One electron in CH₂⁷⁺, with neighbouring nuclei 1.65 bohr apart

Nuclei of charges 6, 1 and 1 are fixed in that order on a line, 1.65 bohr apart. In atomic units and in the continuum, an electron has h = −∇²/2 − Σ Zₖ/rₖ. Bound its lowest level E.

Final and intermediate bounds are rounded outwards (lower ones down, upper ones up), with their coefficients rounded in the safe direction. Gaps come from the printed bounds.

1. The united atom. With kinetic shares 3/4, 1/8, 1/8, h is an average of atoms of charge 8, so E ≥ −8²/2 = −32.

2. A ball around each nucleus. For any vector field F, −∇² ≥ div F − F². Take F outward, of size Z(1 − x²) with x = r/a, in disjoint balls of radius a, and zero outside. In a ball that leaves the potential −W, with W ≤ Z²(1 − x²)²/2 + 2Zx/a + Σ Zₖ/(dₖ − ax), summed over the other nuclei at distances dₖ. That sum is convex, so it lies below its chord. The resulting quartic is convex for x ≥ 0.6, and below that x² − x⁴/2 ≥ 0.82x². Outside the balls the attraction is harmonic, so it peaks on a surface, where it's below W. Hence E ≥ −max W.
Nucleus 1, a = 1.2375: the chord runs from 1/1.65 + 1/3.3 ≤ 0.9091 to 1/0.4125 + 1/2.0625 ≤ 2.910, so
W ≤ 18.9091 + 11.70x − 36x² + 18x⁴ ≤ max(18.9091 + 11.70²/(4·29.52), 12.6091) ≤ 20.07.
Nucleus 2, a = 0.4125: the chord runs from 7/1.65 ≤ 4.243 to 7/1.2375 ≤ 5.657, so
W ≤ 4.743 + 6.263x − x² + x⁴/2 ≤ max(4.743 + 0.6·6.263 − 0.36·0.82, 10.506) ≤ 10.51.
Nucleus 3, a = 0.4125: the chord runs from 1/1.65 + 6/3.3 ≤ 2.425 to 1/1.2375 + 6/2.8875 ≤ 2.887, so
W ≤ 2.925 + 5.311x − x² + x⁴/2 ≤ max(2.925 + 0.6·5.311 − 0.36·0.82, 7.736) ≤ 7.74.
So E ≥ −20.07.

3. A trial state. Put e^(−s) at nucleus 1, with s = 6r. Its kinetic energy is (1/2)·6², and its potential is 6·v(s), with v = 1/s − (1/s + 1)e^(−2s).
Charge 6 at the centre: v = 1.
Charge 1 at distance 1.65: s = 9.9 and v ≥ 0.10101.
Charge 1 at distance 3.3: s = 19.8 and v ≥ 0.050505.
So E ≤ (1/2)·6² − 6·(6 + 0.10101 + 0.050505) ≤ −18.90.

Result: −20.07 ≤ E ≤ −18.90. Relative to the trial state's total binding, 18.90, the gaps are 69.3% (united atom) and 6.2% (balls). The nuclei repel by 7/1.65 + 6/3.3 ≥ 6.06, so the total is at least −14.01, above the −18 of separated nuclei.

Second case. Nuclei of charges 6, 1 and 1 are fixed in that order on a line, 2 bohr apart.

1. The united atom. As in the last case.

2. A ball around each nucleus.
Nucleus 1, a = 1.5: the chord runs from 1/2 + 1/4 = 0.75 to 1/0.5 + 1/2.5 = 2.4, so
W ≤ 18.75 + 9.65x − 36x² + 18x⁴ ≤ max(18.75 + 9.65²/(4·29.52), 10.4) ≤ 19.54.
Nucleus 2, a = 0.5: the chord runs from 7/2 = 3.5 to 7/1.5 ≤ 4.667, so
W ≤ 4 + 5.167x − x² + x⁴/2 ≤ max(4 + 0.6·5.167 − 0.36·0.82, 8.667) ≤ 8.67.
Nucleus 3, a = 0.5: the chord runs from 1/2 + 6/4 = 2 to 1/1.5 + 6/3.5 ≤ 2.381, so
W ≤ 2.5 + 4.381x − x² + x⁴/2 ≤ max(2.5 + 0.6·4.381 − 0.36·0.82, 6.381) ≤ 6.39.
So E ≥ −19.54.

3. A trial state. Put e^(−s) at nucleus 1, with s = 6r. Its kinetic energy is (1/2)·6², and its potential is 6·v(s), with v = 1/s − (1/s + 1)e^(−2s).
Charge 6 at the centre: v = 1.
Charge 1 at distance 2: s = 12 and v ≥ 0.083333.
Charge 1 at distance 4: s = 24 and v ≥ 0.041666.
So E ≤ (1/2)·6² − 6·(6 + 0.083333 + 0.041666) ≤ −18.74.

Result: −19.54 ≤ E ≤ −18.74. Relative to the trial state's total binding, 18.74, the gaps are 70.8% (united atom) and 4.3% (balls). The nuclei repel by 7/2 + 6/4 = 5, so the total is at least −14.54, above the −18 of separated nuclei.

Third case. Nuclei of charges 6, 1 and 1 are fixed in that order on a line, 3 bohr apart.

1. The united atom. As in the last case.

2. A ball around each nucleus.
Nucleus 1, a = 2.25: the chord runs from 1/3 + 1/6 = 0.5 to 1/0.75 + 1/3.75 = 1.6, so
W ≤ 18.5 + 6.434x − 36x² + 18x⁴ ≤ max(18.5 + 6.434²/(4·29.52), 6.934) ≤ 18.86.
Nucleus 2, a = 0.75: the chord runs from 7/3 ≤ 2.334 to 7/2.25 ≤ 3.112, so
W ≤ 2.834 + 3.445x − x² + x⁴/2 ≤ max(2.834 + 0.6·3.445 − 0.36·0.82, 5.779) ≤ 5.78.
Nucleus 3, a = 0.75: the chord runs from 1/3 + 6/6 ≤ 1.334 to 1/2.25 + 6/5.25 ≤ 1.588, so
W ≤ 1.834 + 2.921x − x² + x⁴/2 ≤ max(1.834 + 0.6·2.921 − 0.36·0.82, 4.255) ≤ 4.26.
So E ≥ −18.86.

3. A trial state. Put e^(−s) at nucleus 1, with s = 6r. Its kinetic energy is (1/2)·6², and its potential is 6·v(s), with v = 1/s − (1/s + 1)e^(−2s).
Charge 6 at the centre: v = 1.
Charge 1 at distance 3: s = 18 and v ≥ 0.055555.
Charge 1 at distance 6: s = 36 and v ≥ 0.027777.
So E ≤ (1/2)·6² − 6·(6 + 0.055555 + 0.027777) ≤ −18.49.

Result: −18.86 ≤ E ≤ −18.49. Relative to the trial state's total binding, 18.49, the gaps are 73.1% (united atom) and 2.0% (balls). The nuclei repel by 7/3 + 6/6 ≥ 3.33, so the total is at least −15.53, above the −18 of separated nuclei.